Bound states of a network with three attractive vertices and four leads

The wires are AB, AC, AD, BE, CI, DF, DG, EF, EG, EH, FH, HI of length 1. Half-infinite leads start at A, B, D and F. A continuous ψ has the energy ∫ψ′² + Σαψ(vertex)², with α = −1 at G; α = −1/2 at B and D; α = 0 at A and F; α = 1 at C and E; α = 3 at H and I. Count the levels λ = −κ² below the continuum, and bound them.

Bounds on λ and κ are rounded outwards (lower ones down, upper ones up), and for the supersolution κ coth κℓ is rounded down and κ/sinh κℓ up. Percentages and factors come from the printed bounds, and are rounded up.

For given vertex values, named after the vertices, the least energy is approached with ψ linear on the wires and nearly constant on the leads:

3A² + 3B²/2 + 3C² + 5D²/2 + 5E² + 3F² + G² + 6H² + 5I² − 2AB − 2AC − 2AD − 2BE − 2CI − 2DF − 2DG − 2EF − 2EG − 2EH − 2FH − 2HI
= (3/2)(B − 2A/3 − 2E/3)² + 3(C − A/3 − I/3)² + (G − D − E)² + (14/3)(I − A/14 − 3H/14)² + (83/42)(A − 42D/83 − 28E/83 − 3H/83)² + (165/166)(D − 74E/55 − 166F/165 − 2H/55)² + (72/55)(E − 43F/24 − 59H/72)² − (53/24)(F + 71H/53)² + (4229/477)H².

With one negative square, there is exactly one negative level.

Cutting every wire at its midpoint lowers all levels, and forcing ψ = 0 at a vertex's neighbours raises the lowest. Either way, each attractive vertex is left at the centre of a star, whose κ solves one equation.

vertex | cut star | pinned star
B | κ[1 + 2 tanh(κ/2)] = 1/2, κ ≤ 0.367 | unbound: Σ1/ℓ = 2 ≥ 1/2
D | κ[1 + 3 tanh(κ/2)] = 1/2, κ ≤ 0.335 | unbound: Σ1/ℓ = 3 ≥ 1/2
G | κ[2 tanh(κ/2)] = 1, κ ≤ 1.044 | unbound: Σ1/ℓ = 2 ≥ 1

So λ₁ ≥ −1.09. No pinned star binds, though the network does.

For given vertex values, the least energy plus κ²∫ψ² is a quadratic form. Its matrix Q has the diagonal α + κ×(leads) + Σκ coth κℓ and the off-diagonals −κ/sinh κℓ. At κ = 0.19, (κ coth κℓ, κ/sinh κℓ) is (1.012, 0.995) for ℓ = 1. Rounded down and applied to (41, 48, 16, 68, 41, 39, 106, 15, 7), Q gives

A: 3.226×41 − 0.995×(48 + 16 + 68) = 0.926
B: 1.714×48 − 0.995×(41 + 41) = 0.682
C: 3.024×16 − 0.995×(41 + 7) = 0.624
D: 2.726×68 − 0.995×(41 + 39 + 106) = 0.298
E: 5.048×41 − 0.995×(48 + 39 + 106 + 15) = 0.008
F: 3.226×39 − 0.995×(68 + 41 + 15) = 2.434
G: 1.024×106 − 0.995×(68 + 41) = 0.089
H: 6.036×15 − 0.995×(41 + 39 + 7) = 3.975
I: 5.024×7 − 0.995×(16 + 15) = 4.323

Such a positive vector with no negative row (a supersolution) makes Q positive semidefinite, so λ₁ ≥ −0.0361. In general Q has one negative pivot for each level below −κ². Take the pivots from A to I.

At κ = 0.174 they are 3.20, 1.39, 2.64, 2.27, 4.28, 2.48, 0.089, 0.824, 0.302, and at 0.173 the negative one is I's −0.27, so −0.03028 ≤ λ₁ ≤ −0.02992.

Against that upper bound, κ² of the deepest cut star overstates the binding energy by at most a factor of 37, and the supersolution, with κ set just above the numerical ground state's, overstates it by at most 21%.

With R the inverse of the zero-energy form's matrix, changing one α by −1/Rᵥᵥ makes that form singular, and a level passes through zero.

vertex | α | Rᵥᵥ | the count becomes
A | 0 | −0.3455 | 0 for α ≥ about 2.89
B | −1/2 | −0.3050 | 0 for α ≥ about 2.78
C | 1 | 0.3008 | 2 for α < about −2.32
D | −1/2 | −1.564 | 0 for α ≥ about 0.139
E | 1 | −0.4079 | 0 for α ≥ about 3.45
F | 0 | −0.2504 | 0 for α ≥ about 3.99
G | −1 | −3.234 | 0 for α ≥ about −0.691
H | 3 | 0.1128 | 2 for α < about −5.87
I | 3 | 0.2100 | 2 for α < about −1.76